Proving the ground-state spin of a seven-site cluster with 12 bonds as the repulsion varies

The seven sites have one orbital each, and the 12 bonds are 1–2–…–7, 1–7, 2–5, 2–7, 3–6, 4–7 and 5–7. The Hamiltonian is H = −t Σ hᵢⱼ + U Σ nᵢ↑nᵢ↓ + V Σ (nᵢ − 1)(nⱼ − 1), where hᵢⱼ = Σσ (c†ᵢσ cⱼσ + h.c.) hops along a bond. Here t = 1 and V = 2 on the bonds, so energies are in units of t.

E(S) is the finite model's lowest energy with six electrons and total spin S. Which spin is lowest at each point of 8 ≤ U ≤ 24?

Lower bounds are rounded down, intervals where the spin is proved are rounded inwards, and those that contain a crossing outwards. Percentages come from the printed intervals.

The one-electron levels are −3.615, −0.889, −0.284, 0, 0.523, 1.544 and 2.721, so six free electrons close a shell below a gap of 0.284. Values on a grid prove nothing in between, but each E is a minimum of functions linear in U, and so is concave. It therefore lies above the chord through any two lower bounds, between their points, and below the straight line ⟨H(U)⟩ of any one trial state, whose slope is that state's number of doubly occupied sites. The lower bounds below come from verified Cholesky factorizations (the numbers of multiplets are 490 for S = 0 and 588 for S = 1; 1.1 s in all), and the lines from the lowest state at each point, rounded upwards.

U | E(0) ≥ | line above E(0) | E(1) ≥ | line above E(1) | other spins ≥
8 | −5.6809 | −8.074 + 0.2992U | −5.5983 | −7.9291 + 0.2914U | −5.1454
10 | −5.1794 | −7.2782 + 0.2099U | −5.1178 | −7.0933 + 0.1976U | −4.7370
12 | −4.8193 | −6.6713 + 0.1544U | −4.7838 | −6.4736 + 0.1409U | −4.4543
14 | −4.5497 | −6.1957 + 0.1176U | −4.5412 | −6.0026 + 0.1044U | −4.2503
15 | −4.4392 | −5.9955 + 0.1038U | −4.4437 | −5.8088 + 0.0911U | −4.1686
16 | −4.3414 | −5.8158 + 0.0922U | −4.3583 | −5.6374 + 0.08U | −4.0973
18 | −4.1763 | −5.5073 + 0.074U | −4.2164 | −5.349 + 0.063U | −3.9788
24 | −3.8395 | −4.8598 + 0.0426U | −3.9356 | −4.7694 + 0.0348U | −3.7447

The lines above E(1) from U = 18 and 24 meet at U ≈ 20.5532, at a height of −4.0541. The nearest rival chord, under E(0), is at −4.0330 there and clears both ends too, so S = 1 on that whole interval. Between U = 14 and 15, the chord under E(1) minus the line −6.1957 + 0.1176U above E(0) goes from 0.0081 to −0.0120, which gives S = 0 from 14 up to 14.40. Between U = 15 and 14, the chord under E(0) minus the line −5.8088 + 0.0911U above E(1) goes from 0.0031 to −0.0163, which gives S = 1 from 15 down to 14.85. The points were chosen one at a time, each near the middle of a long stretch that was still open. Using every interval's chords and the lines from its two ends, they decide this much:

point added | proved | share of the range left open
8 and 24 | S = 0 on (8, 8.42); S = 1 on (22.83, 24) | 90%
16 | S = 0 on (8, 8.56); S = 1 on (15.82, 16.92) and (20.62, 24) | 69%
12 | S = 0 on (8, 8.85) and (11.3, 12.72); S = 1 on (15.6, 16.92) and (20.62, 24) | 56%
18 | S = 0 on (8, 8.85) and (11.3, 12.72); S = 1 on (15.6, 24) | 33%
14 | S = 0 on (8, 8.85) and (11.3, 14.3); S = 1 on (15.34, 24) | 22%
10 | S = 0 on (8, 14.3); S = 1 on (15.34, 24) | 6.5%
15 | S = 0 on (8, 14.4); S = 1 on (14.85, 24) | 2.8%

The singlet and the triplet cross somewhere in 14.40 ≤ U ≤ 14.85. At U = 15 their lines' slopes are 0.1038 and 0.0911, so raising U favours the triplet.